Barta's bound for the Heisenberg model on an 11-site fragment of the honeycomb lattice

For 11 spins 1/2, H = Σ Sᵢ·Sⱼ over 11 bonds: 1–3, 2–5, 3–4, 3–6, 4–7, 5–6, 5–8, 6–9, 7–10, 9–10, 9–11. Bound the lowest energy E with total Sᶻ = 3/2, and the step from E to the lowest energy with Sᶻ = 5/2.

Bounds are rounded outwards (lower ones down, upper ones up) unless marked “about”. Errors and the step's range come from the printed bounds.

Rotating the sublattice {3,5,7,9} by π about z (Marshall) makes every exchange element −1/2, so E ≥ min Hψ/ψ for any ψ > 0 on the 330 configurations with 4 spins down. By Lieb–Mattis the ground state has spin (7 − 4)/2 = 3/2, so E is its energy. If a counts antiparallel bonds, ψ = 1 has Hψ/ψ = 2.75 − a. As a is at most 11 and averages 11×2×4×7/(11×10) = 28/5, −8.25 ≤ E ≤ −2.850.

Take ψ = tᵃ with t = 1.37. Exchanging an antiparallel bond's spins adds −½t^(the change in a) to the diagonal energy. The worst configuration at each a:
a | configurations | down spins of the worst | Hψ/ψ
11 | 1 | {3,5,7,9} | −2.75 − ½(6t⁻² + 2t⁻³ + 3t⁻⁴) ≥ −5.164
9 | 8 | {1,5,7,9} | −1.75 − ½(t² + 1 + 6t⁻² + t⁻³) ≥ −4.982
8 | 16 | {4,5,7,9} | −1.25 − ½(t³ + 1 + 5t⁻² + t⁻³) ≥ −4.563
7 | 76 | {3,5,6,7} | −0.75 − ½(t⁴ + 4 + t⁻¹ + t⁻²) ≥ −5.143
6 | 71 | {1,5,7,10} | −0.25 − ½(t³ + 2t² + 1 + 2t⁻²) ≥ −4.446
5 | 74 | {3,4,6,9} | 0.25 − ½(t⁴ + 2t² + t + 1) ≥ −4.574
4 | 62 | {1,3,6,9} | 0.75 − ½(t⁴ + t³ + t + 1) ≥ −3.483
3 | 17 | {1,2,3,4} | 1.25 − ½(t⁴ + 2t²) ≥ −2.389
2 | 5 | {1,3,4,7} | 1.75 − ½(t⁴ + t²) ≥ −0.950
So E ≥ −5.164. Raising t worsens the row a = 7, and lowering it a = 11. Numerically, those values of a hold 21% and 31% of the true state's weight.

For comparison, H is the sum of the stars of 2 and 3 bonds around {3,5,7,9}, with the minima −(2 + 2)/4 and −(3 + 2)/4, so E ≥ −1 − 3×1.25 = −4.75.

The eigenvector certifies −4.49042 ≤ E ≤ −4.49041. Barta's and Rayleigh's bounds, each optimized, with parameters counted after symmetry and errors relative to that upper end:
  tᵃ (1 parameter): −5.154 (15%) and −4.156 (7.4%)
  a factor per bond and site (12 parameters): −4.664 (3.9%) and −4.357 (3.0%)
  + pairs at distance 2 (21 parameters): −4.596 (2.4%) and −4.466 (0.54%)
  + all pairs (27 parameters): −4.572 (1.8%) and −4.473 (0.39%)
Rayleigh's best t is about 1.758, and at its unrounded value Barta's bound is about −9.0.

With 3 spins down, such functions give [−3.462, −3.42409]. So by them alone the step lies between −3.462 + 4.473 = 1.011 and −3.42409 + 4.572 = 1.14791. That sector's eigenvector certifies [−3.42504, −3.42503], and the two eigenvectors narrow the difference to [1.06537, 1.06539].